Nucleation of superconductivity in a film in a reversing magnetic field

The linearized Ginzburg–Landau operator H = −∂²/∂x² + (−i∂/∂y − A(x))² acts in the continuum strip, with ∂ψ/∂x = 0 at x = 0 and ∂ψ/∂x = −½ψ at x = 5. The field B = A′ is 2 for 0 < x < 1.5, 0 for 1.5 < x < 3.5 and −1 for 3.5 < x < 5, and A(0) = 0. Enclose E, the bottom of the spectrum.

Bounds are rounded outwards (lower ones down, upper ones up), and the least values of G and the parabolas' minima are rounded down. Gaps come from the printed numbers.

Here A = 2x, 3 and −x + 6.5 in turn. For ψ = e^(iky)f(x), the potential for f is (A − k)², with lowest level E(k).

From above, take f = 6x − x² on 0 < x < 5.
x | ∫f² | ∫f′² | ∫Af² | ∫A²f²
0 to 1.5 | 4293/160 | 63/2 | 18711/320 | 153819/1120
1.5 to 3.5 | 5701/40 | 14/3 | 17103/40 | 51309/40
3.5 to 5 | 12903/160 | 21/2 | 122517/640 | 2096487/4480
The best k is ⟨A⟩ ≈ 2.70992, with energy 0.1867 + 7.5521 − 7.3437 + 0.0500 (the last from the boundary), so E ≤ 0.446.

At k = 2.8, for any continuous F, expanding ∫(f′ + Ff)² ≥ 0 bounds E(k) by the least of G = F′ − F² + (A − 2.8)².
x | F | G | least
0 to 0.5 | −1.96x | 5.88 − 11.2x + 0.1584x² | 0.319
0.5 to 1 | −1.14 + 0.32x | 6.8604 − 10.4704x + 3.8976x² | 0.287
1 to 1.5 | −1.46 + 0.64x | 6.3484 − 9.3312x + 3.5904x² | 0.285
1.5 to 2 | −1.22 + 0.48x | −0.9684 + 1.1712x − 0.2304x² | 0.270
2 to 2.5 | −0.9 + 0.32x | −0.45 + 0.576x − 0.1024x² | 0.292
2.5 to 3 | −0.7 + 0.24x | −0.21 + 0.336x − 0.0576x² | 0.270
3 to 3.5 | −0.7 + 0.24x | −0.21 + 0.336x − 0.0576x² | 0.260
3.5 to 4 | −0.98 + 0.32x | 13.0496 − 6.7728x + 0.8976x² | 0.273
4 to 4.5 | −0.82 + 0.28x | 13.2976 − 6.9408x + 0.9216x² | 0.280
4.5 to 5 | 1.16 − 0.16x | 12.1844 − 7.0288x + 0.9744x² | 0.286
The boundary terms have the right sign, as F(0) = 0 ≥ 0 and F(5) = 0.36 ≤ 0.5, so E(2.8) ≥ 0.260, against an uncertified estimate of 0.395.

A ranges from 0 to 3, and beyond those k the potential only rises. In between, E(k) − k² is a minimum of functions linear in k, so it's concave and lies above its chords. Fine step potentials bound E(k) at each node:
k | E(k) ≥ | parabola below E back to the last node (rounded) | its minimum
0 | 1.993 | – | –
1.8 | 0.950 | k² − 2.3794k + 1.9930 | 0.577 at 1.19
2.6 | 0.416 | k² − 5.0675k + 6.8315 | 0.411 at 2.53
2.8 | 0.395 | k² − 5.5050k + 7.9690 | 0.392 at 2.75
3 | 0.433 | k² − 5.6100k + 8.2630 | 0.394 at 2.81
The weakest stretch, 2.6 to 2.8, gives E ≥ 0.392.

Finite elements at k = 2.774 give E ≤ 0.394820. Adding nodes where the bound is weakest, with each E(k) bounded to five places:
nodes | weakest k | lower | gap/max abs(B) | seconds
2 | 1.76 | −1.2 | 0.80 | 0.1
4 | 2.78 | 0.384 | 0.0054 | 0.2
7 | 2.78 | 0.394751 | 3.5e-5 | 0.3
With 7 nodes, the parabolas stay above the unrounded upper bound outside [2.75, 2.8], so any minimizing k lies there.

At k = 2.774, ⟨x⟩ ≈ 2.91, ⟨(A − k)²⟩ ≈ 0.165 and E″ ≈ 1.5, and the regions hold 0.0786, 0.6282 and 0.2932 of the state (uncertified).